An electron and a repulsive charge in a spherical cavity: hypervirial bounds

In effective atomic units, H = −½∇² + 1/r acts in the 3D continuum region r < 3, with ψ = 0 at r = 3. Use moments of the density to locate E, the second level with ℓ = 0, and its force on the wall at r = R = 3, meaning −∂E/∂R at fixed potential. Levels are counted within that sector.

Bounds, including intermediate ones, are rounded outwards (lower ones down, upper ones up). Gaps come from the printed numbers.

With r = 3x and e = 18E, u = r × (radial function) obeys −u″ + Qu = eu, where Q = 6/x. Let ∫u² dx = 1 and w = u′(1)². For g(0) = 0, the commutator with g∂ + ∂g gives ⟨Dg⟩ = g(1)w, where Dg = ½g‴ + 2(e − Q)g′ − Q′g. So
  g = x: w = 2e − 6⟨1/x⟩
  g = x²: w = 4e⟨x⟩ − 18
  g = x³: w = 6e⟨x²⟩ + 3 − 30⟨x⟩
  g = x⁴: w = 8e⟨x³⟩ + 12⟨x⟩ − 42⟨x²⟩
  g = x⁵: w = 10e⟨x⁴⟩ + 30⟨x²⟩ − 54⟨x³⟩
  g = x⁶: w = 12e⟨x⁵⟩ + 60⟨x³⟩ − 66⟨x⁴⟩
  g = x⁷: w = 14e⟨x⁶⟩ + 105⟨x⁴⟩ − 78⟨x⁵⟩
  g = x⁸: w = 16e⟨x⁷⟩ + 168⟨x⁵⟩ − 90⟨x⁶⟩
If Dg > 0 inside and g(1) ≤ 0, the two sides have opposite signs, so no level has that e. Dg is linear in e, so checking two energies excludes all between. The windows below are placed knowing the levels, from local-energy bounds.

g = −x − 10x² − 87x³ − 35x⁴ + 1726x⁵ − 3837x⁶ + 3139x⁷ − 895x⁸ has g(1) = 0 and
  x·Dg = e(−2x − 40x² − 522x³ − 280x⁴ + 17260x⁵ − 46044x⁶ + 43946x⁷ − 14320x⁸) + 6 − 81x + 2190x² + 53250x³ − 323424x⁴ + 582837x⁵ − 395202x⁶ + 80550x⁷.
At e = 28 that is 6 − 137x + 1070x² + 38634x³ − 331264x⁴ + 1066117x⁵ − 1684434x⁶ + 1311038x⁷ − 400960x⁸, which stays above 0.49 on 0 < x < 1, coming closest near x = 0.61.
At e = 40 that is 6 − 161x + 590x² + 32370x³ − 334624x⁴ + 1273237x⁵ − 2236962x⁶ + 1838390x⁷ − 572800x⁸, which stays above 0.68 on 0 < x < 1, coming closest near x = 0.28.
This excludes 28 ≤ e ≤ 40.

g = −4x² + 21x³ − 196x⁴ + 971x⁵ − 2213x⁶ + 2537x⁷ − 1438x⁸ + 322x⁹ has g(1) = 0 and
  x·Dg = e(−16x² + 126x³ − 1568x⁴ + 9710x⁵ − 26556x⁶ + 35518x⁷ − 23008x⁸ + 5796x⁹) + 135x − 2982x² + 37362x³ − 185214x⁴ + 412443x⁵ − 439470x⁶ + 210564x⁷ − 32844x⁸.
At e = 42 that is 135x − 3654x² + 42654x³ − 251070x⁴ + 820263x⁵ − 1554822x⁶ + 1702320x⁷ − 999180x⁸ + 243432x⁹, which stays above 0.68x on 0 < x < 1, coming closest near x = 0.35.
At e = 47 that is 135x − 3734x² + 43284x³ − 258910x⁴ + 868813x⁵ − 1687602x⁶ + 1879910x⁷ − 1114220x⁸ + 272412x⁹, which stays above 0.88x on 0 < x < 1, coming closest near x = 0.29.
This excludes 42 ≤ e ≤ 47.

Local-energy bounds show that the second level is the only one between e = 47 and 83, with the next Δ ≈ 52.1 higher. For each degree of g, linear programs extend chains of excluded windows inwards from those two values until the steps become small, each aimed part of the way to the known level and checked exactly. On what is left, any g with g(1) = 1 puts w between the extremes of Dg.
degree | new windows | e ≥ | e ≤ | gap/Δ | w ≥ | w ≤ | seconds
4 | 0 | 47 | 83 | 0.69 | – | – | 0.04
6 | 0 | 47 | 83 | 0.69 | – | – | 0.06
8 | 0 | 47 | 83 | 0.69 | – | – | 0.08
10 | 2 | 49 | 83 | 0.65 | – | – | 0.1
12 | 12 | 52.7 | 57.7 | 0.096 | 78 | 99 | 0.5
14 | 15 | 55.5 | 57.3 | 0.035 | 90.5 | 98.0 | 0.6
16 | 15 | 56.26 | 57.16 | 0.017 | 93.7 | 97.8 | 0.7
The best of these give 3.125 ≤ E ≤ 3.176, and the force w/(2R³) = w/54 lies between 1.735 and 1.812.

The eigenfunction has e ≈ 57.13, ⟨1/x⟩ ≈ 2.777, ⟨x⟩ ≈ 0.5059 and ⟨x²⟩ ≈ 0.3203 (uncertified), so the first relation reads w ≈ 114.26 − 16.66 ≈ 97.6.